A hexagon in the magnetic field B = 1

The vertices are (0, 0), (8, 0), (7, 2), (5, 4), (1, 4) and (0, 1). Bound the lowest eigenvalue λ₁ of the continuum (−i∇ − A)², with curl A = B and hard walls.

Bounds, including that on |A|, are rounded outwards (lower ones down, upper ones up). Percentages come from the printed bounds.

The flux is 1×25.5/2π = 4.06 quanta. Take A = B(−0.7y + 1.3, 0.3x − 1.2).

corner | A/B | squared
(0, 0) | (1.3, −1.2) | 3.13
(8, 0) | (1.3, 1.2) | 3.13
(7, 2) | (−0.1, 0.9) | 0.82
(5, 4) | (−1.5, 0.3) | 2.34
(1, 4) | (−1.5, −0.9) | 3.06
(0, 1) | (0.6, −1.2) | 1.8

So |A| ≤ 1.77B, and by the triangle inequality no √λₙ moves faster than 1.77 per unit of B. If the bound so carried for level n exceeds Ritz value n − 1, Lehmann–Goerisch restores tight lower bounds below n. Each step thus spends at least one level. At B = 0, where Lehmann–Goerisch starts the chain from Liu's bound on a higher level, 0.88987 ≤ λ₁ ≤ 0.88988. Each row carries one bound to the next field, checks it against the Ritz value below it, and encloses λ₁ there.

at the old B | new B | carried bound | Ritz | λ₁
λ₃₁ ≥ 18.13 | 0.01 | (√18.13 − 0.0177)² ≥ 17.97 | λ₃₀ ≤ 17.61 | 0.8899 to 0.8900
λ₂₇ ≥ 16.23 | 0.02 | (√16.23 − 0.0177)² ≥ 16.08 | λ₂₆ ≤ 15.83 | 0.8900 to 0.8901
λ₂₅ ≥ 15.10 | 0.03 | (√15.10 − 0.0177)² ≥ 14.96 | λ₂₄ ≤ 14.70 | 0.8901 to 0.8902
λ₂₃ ≥ 14.00 | 0.04 | (√14.00 − 0.0177)² ≥ 13.86 | λ₂₂ ≤ 13.62 | 0.8904 to 0.8905
λ₂₂ ≥ 13.29 | 0.05 | (√13.29 − 0.0177)² ≥ 13.16 | λ₂₁ ≤ 12.99 | 0.8907 to 0.8908
λ₂₁ ≥ 12.68 | 0.06 | (√12.68 − 0.0177)² ≥ 12.55 | λ₂₀ ≤ 12.34 | 0.8911 to 0.8912
λ₂₀ ≥ 12.15 | 0.09 | (√12.15 − 0.0531)² ≥ 11.78 | λ₁₉ ≤ 11.53 | 0.8927 to 0.8928
λ₁₈ ≥ 11.21 | 0.13 | (√11.21 − 0.0708)² ≥ 10.74 | λ₁₇ ≤ 10.52 | 0.8958 to 0.8959
λ₁₆ ≥ 10.30 | 0.14 | (√10.30 − 0.0177)² ≥ 10.18 | λ₁₅ ≤ 9.964 | 0.8968 to 0.8969
λ₁₅ ≥ 9.911 | 0.19 | (√9.911 − 0.0885)² ≥ 9.361 | λ₁₄ ≤ 9.180 | 0.9026 to 0.9027
λ₁₄ ≥ 9.132 | 0.26 | (√9.132 − 0.1239)² ≥ 8.398 | λ₁₃ ≤ 8.270 | 0.9137 to 0.9138
λ₁₃ ≥ 8.232 | 0.28 | (√8.232 − 0.0354)² ≥ 8.030 | λ₁₂ ≤ 7.903 | 0.9175 to 0.9176
λ₁₂ ≥ 7.875 | 0.34 | (√7.875 − 0.1062)² ≥ 7.290 | λ₁₁ ≤ 7.235 | 0.9305 to 0.9306
λ₁₁ ≥ 7.195 | 0.42 | (√7.195 − 0.1416)² ≥ 6.455 | λ₁₀ ≤ 6.427 | 0.9517 to 0.9518
λ₉ ≥ 6.185 | 0.44 | (√6.185 − 0.0354)² ≥ 6.010 | λ₈ ≤ 5.899 | 0.9577 to 0.9578
λ₈ ≥ 5.891 | 0.58 | (√5.891 − 0.2478)² ≥ 4.749 | λ₇ ≤ 4.704 | 1.006 to 1.007
λ₇ ≥ 4.688 | 0.6 | (√4.688 − 0.0354)² ≥ 4.535 | λ₆ ≤ 4.439 | 1.014 to 1.015
λ₆ ≥ 4.435 | 0.73 | (√4.435 − 0.2301)² ≥ 3.518 | λ₅ ≤ 3.464 | 1.072 to 1.073
λ₅ ≥ 3.461 | 0.75 | (√3.461 − 0.0354)² ≥ 3.330 | λ₄ ≤ 3.295 | 1.082 to 1.083
λ₄ ≥ 3.285 | 0.91 | (√3.285 − 0.2832)² ≥ 2.338 | λ₃ ≤ 2.321 | 1.169 to 1.170
λ₃ ≥ 2.314 | 1 | (√2.314 − 0.1593)² ≥ 1.854 | λ₂ ≤ 1.646 | 1.22402 to 1.22405

After 21 steps with 591 quintic functions (5.6 s), 1.22402 ≤ λ₁ ≤ 1.22405, a width of 0.0090% of the magnetic shift, which is about 1.22405 − 0.88987 = 0.33418. Also 1.645 ≤ λ₂ ≤ 1.646. The Landau bound λ₁ ≥ B reaches 82% of λ₁, and the diamagnetic bound, which is the field-free 0.88987, reaches 73%. Uncertified, the field-free state has the position covariance C ≈ [1.27, −0.043; −0.043, 0.513], so its shift B² det C/tr C ≈ 0.364 in the best linear gauge is 1.09 times the true one.